Ground-state bootstrap of a double well coupled to two harmonic modes

On the whole of ℝ³, with ħ = 1, H = ½(p_x² + p_y² + p_z²) + V and
  V = 0.25(x² − 1)² + 3(y − x/2)² + z² + 2x²z².
Bound the ground energy E₀ on both sides.

Bounds, including derived ones, are rounded outwards (lower ones down, upper ones up). Widths, growth factors and percentages come from the printed numbers, and keep two significant digits.

Expanded, V = 0.25x⁴ + 2x²z² + 0.25x² − 3xy + 3y² + z² + 0.25. The ground state is invariant under z → −z and (x, y) → (−x, −y). The partial derivatives of V are
  V_x = x³ + 4xz² + 0.5x − 3y
  V_y = −3x + 6y
  V_z = 4x²z + 2z
Stationarity, ⟨[H, O]⟩ = 0, gives
  O = xp_x: ⟨p_x²⟩ = ⟨x⁴⟩ + 4⟨x²z²⟩ + 0.5⟨x²⟩ − 3⟨xy⟩
  O = yp_y: ⟨p_y²⟩ = −3⟨xy⟩ + 6⟨y²⟩
  O = zp_z: ⟨p_z²⟩ = 4⟨x²z²⟩ + 2⟨z²⟩
  O = xp_y − yp_x: −⟨x³y⟩ − 4⟨xyz²⟩ − 3⟨x²⟩ + 5.5⟨xy⟩ + 3⟨y²⟩ = 0
So E₀ = ⟨ε⟩, with ε = 0.75x⁴ + 6x²z² + 0.5x² − 6xy + 6y² + 2z² + 0.25.

Every state has ⟨O†O⟩ ≥ 0, and the ground state also has ⟨O†[H, O]⟩ ≥ 0, as O cannot lower its energy. For O = ∂_x + W, with a polynomial W, these are ⟨P⟩ ≥ 0 and ⟨N⟩ ≥ 0, where
  P = xV_x + W² − W_x, N = ½V_xx − 2WV_x + 0.5|∇W|², and likewise in the other variables.

From below:
  O = ∂_x + 0.8x − y: P₁ = x⁴ + 4x²z² + 1.14x² − 4.6xy + y² − 0.8
  O = ∂_y − x + 2.2y: P₂ = x² − 7.4xy + 10.84y² − 2.2
  O = ∂_z + 1.4z: P₃ = 4x²z² + 3.96z² − 1.4
  ε − 0.5P₁ − 0.5P₂ − 0.5P₃ = 0.25x⁴ + 2x²z² − 0.57x² + 0.08y² + 0.02z² + 2.45
This equals 2.1 + 0.08y² + 0.02z² + 2x²z² + vᵀGv, where the positive pivots of G's Gaussian elimination show that it is a sum of squares:
  v = (x², 1), G = [0.25, −0.285; −0.285, 0.35], pivots ≈ 0.25, 0.025
Hence E₀ ≥ 2.1.

Give weight 1 to x and z and weight 2 to y and each momentum. Both conditions, for all O up to a total weight, and stationarity, for products of two such O, form a semidefinite program in the moments. Its least and greatest ⟨H⟩ bound E₀, and its duals are checked exactly. The width between the bounds is relative to the zero-point energy, E₀ − min V ≈ 2.73.

constraints | free moments | lower | upper | width | seconds
⟨V⟩ with position moments only | 7 | 0 | none | — | 0.07
weight 2, without ⟨O†[H, O]⟩ ≥ 0 | 7 | 2.17 | none | — | 0.08
weight 2 (10 operators) | 7 | 2.17 | 3.63 | 0.53 | 0.1
weight 3 (22 operators) | 21 | 2.7188 | 2.788 | 0.025 | 0.2
weight 4 (49 operators) | 39 | 2.725419 | 2.72587 | 1.7×10⁻⁴ | 0.7
weight 5 (91 operators) | 84 | 2.72545097 | 2.72545201 | 3.8×10⁻⁷ | 4
weight 6 (168 operators) | 134 | 2.72545132 | 2.72545133 | 3.7×10⁻⁹ | 29

Trial states give E₀ ≤ 2.926 (Hartree product) and E₀ ≤ 2.72545133 (24 oscillator states a variable). The bootstrap's upper bound passes the first at weight 3.

With constraints left out at weight 4, each bound's distance from the opposite end of the best interval, [2.72545132, 2.72545133], grows by the factor in brackets:

restriction | lower | upper
momenta appear in no product | 2.713 (×390) | 3.32 (×1400)
no product of two momenta | 2.72495 (×16) | 2.7270 (×3.7)
⟨O†O⟩ only without momenta | 1.95 (×24000) | 2.86 (×320)
no O of weight 4 acts on y | 2.72520 (×7.8) | 2.7279 (×5.8)
no O of weight 4 acts on z | 2.7241 (×42) | 2.747 (×51)

The same constraints bound other means. The further columns are uncertified.

mean of | certified at weight 4 | a loose optimum at weight 2, without ⟨O†[H, O]⟩ ≥ 0 | Hartree product state
x² | [0.45309, 0.45410] | 1.157 | 0.32
y² | [0.27229, 0.27253] | 0.44 | 0.20
z² | [0.27070, 0.27114] | 0.35 | 0.28
xy | [0.15925, 0.15974] | 0.50 | 0 within 10⁻⁴
y²z² | [0.07032, 0.07037] | not fixed | 0.056
x²z² | [0.10088, 0.10123] | 0 within 10⁻⁴ | 0.087
x⁴ | [0.5633, 0.5650] | 1.340 | 0.29
p_x² | [0.71660, 0.71693] | 0.42 | 0.79

The loose optimum has ⟨x⁴⟩/⟨x²⟩² = 1.00, as if |x| took a single value, while the true ratio is in [2.731, 2.753]. A Gaussian with variances 0.31, 0.2 and 0.28 gives E₀ ≤ 2.928, above the best upper bound by 7.4% of the zero-point energy. The harmonic approximation min V + ½Σω, with min V ≈ 0 and ω ≈ 1.22, 2.45, 2.83, gives 3.25, which is provably too high.